Moment bounds for a ligand-bridged pair of ions of spin 1/2 and 3/2, with an extra electron

The cluster has five orbitals and seven electrons, with model parameters in eV:
- ion A: orbital d₁ at ε = −3; U = 6
- ligand L: orbital p at ε = −3; U = 3
- ion B: orbitals d₁, d₂ and d₃ at ε = −11; U = 6, J = 1
Each atom has Σ εᵢnᵢ + U Σ nᵢ↑nᵢ↓, plus Kanamori's (U − 5J/2)nᵢnⱼ − 2J Sᵢ·Sⱼ + J(c†ᵢ↑c†ᵢ↓cⱼ↓cⱼ↑ + h.c.) for each pair of its orbitals. The hopping −t Σσ (c†ᵢσ cⱼσ + h.c.) has t = 0.6 for A(d₁)–L(p) and B(d₁)–L(p).

E(S) is this finite model's lowest energy with total spin S, measured from −27 eV, the rounded minimum without hopping. Do high-degree operators on single atoms or bilinears between atoms give the better lower bound?

Bounds are rounded outwards (lower ones down, upper ones up). Gaps and percentages come from the printed numbers, and those marked ≤ are rounded up.

Writing n(s) for n electrons with spin s, the interacting atoms have these lowest energies at and near their fillings:
- A: 0(0) at 0; 1(1/2) at −3; 2(0) at 0
- L: 0(0) at 0; 1(1/2) at −3; 2(0) at −3
- B: 3(1/2) at −21; 3(3/2) at −24; 4(0) at −19; 4(1) at −21; 5(1/2) at −15

Without hopping, a lowest state has 1(1/2) on A, 2(0) on L and 4(1) on B, at −3 − 3 − 21. With it, numerical eigenvectors give E(1/2) ≤ −0.18114 and E(3/2) ≤ −0.22336. For certified lower bounds we minimize ⟨H⟩ over symmetric moments that make ⟨X†Y⟩ positive semidefinite for X and Y in one list for the whole cluster, in a state annihilated by Σnᵢ − 7, by the total Sᶻ − S and S⁺, and by operators that lead to an impossible sector. The list always has 1, c, c† and the bilinears within each atom.

One route adds the bilinears between atoms, which gives the D, Q and G conditions. The other makes each interacting atom's density matrix positive, and adds the spin-½ parts of its cubic operators c†cc and quintic ones c†c†ccc, with adjoints, in which just one orbital, a hopping one, appears an odd number of times. For example, with B's orbitals numbered in order, the commutator of c₁↑ with that atom's energy is −11c₁↑ + 6n₁↓c₁↑ + 3n₂↑c₁↑ + 4n₂↓c₁↑ − S⁻₂c₁↓ + c†₁↓c₂↓c₂↑ + 3n₃↑c₁↑ + 4n₃↓c₁↑ − S⁻₃c₁↓ + c†₁↓c₃↓c₃↑. Spin dressing adds Sᶻc↑ + S⁻c↓, with an ion's spin and another atom's hopping electron.

constraints | moments for each S | seconds | E(1/2) ≥ | E(3/2) ≥ | gap/|E(1/2)|
atomic density matrices | 97, 97 | 0.2 | −0.394 | −0.22338 | 118%
those + cubic | 139, 139 | 0.7 | −0.2561 | −0.22337 | 41%
those + cubic + quintic | 219, 219 | 1.4 | −0.2303 | −0.22337 | 27%
DQG | 119, 119 | 0.2 | −0.18115 | −0.22337 | ≤0.01%
DQG + atomic density matrices | 157, 157 | 0.7 | −0.18115 | −0.22337 | ≤0.01%
both routes | 255, 255 | 1.1 | −0.18115 | −0.22337 | ≤0.01%
both + spin dressing | 384, 384 | 2.1 | −0.18115 | −0.22337 | ≤0.01%

For the doublet, which hopping takes down to −0.181 eV, DQG ends within 0.01 meV, while the atomic route leaves 49.16 meV. The trial states put the doublet 42.22 meV above the quartet, and the table proves at least 42.21 meV. These are some uncertified optimal moments for S = 1/2, each rounded on its own, where a hop is Σσ (c†c + h.c.).

mean of | first row | with cubic | DQG | last row | trial state, symmetrized
electrons in A(d₁) | 1.115 | 1.177 | 1.040 | 1.040 | 1.040
electrons in L(p) | 1.885 | 1.924 | 1.951 | 1.951 | 1.951
electrons in B(d₁) | 1.186 | 1.175 | 1.009 | 1.009 | 1.009
electrons in B(d₂) | 1.407 | 1.362 | 1.500 | 1.500 | 1.500
spin squared on A | 0.663 | 0.617 | 0.720 | 0.720 | 0.720
spin squared on B | 1.996 | 2.177 | 1.986 | 1.986 | 1.986
hop A(d₁)–L(p) | 0.633 | 0.423 | 0.389 | 0.389 | 0.389
hop L(p)–B(d₁) | 0.606 | 0.387 | 0.217 | 0.217 | 0.217
spin product of A and B | −0.920 | −0.992 | −0.955 | −0.955 | −0.955

Scaling every hopping changes the comparison as follows, leaving out S = 3/2 (within 1 meV throughout).

S | factor | E(S) ≤ | with cubic | gap | DQG | gap
1/2 | 0.25 | −0.011255 | −0.0162 | 44% | −0.011256 | ≤0.01%
1/2 | 0.5 | −0.045083 | −0.0652 | 45% | −0.045084 | ≤0.01%
1/2 | 2 | −0.72845 | −0.909 | 25% | −0.72858 | 0.018%
1/2 | 4 | −2.75509 | −2.920 | 6.0% | −2.75553 | 0.016%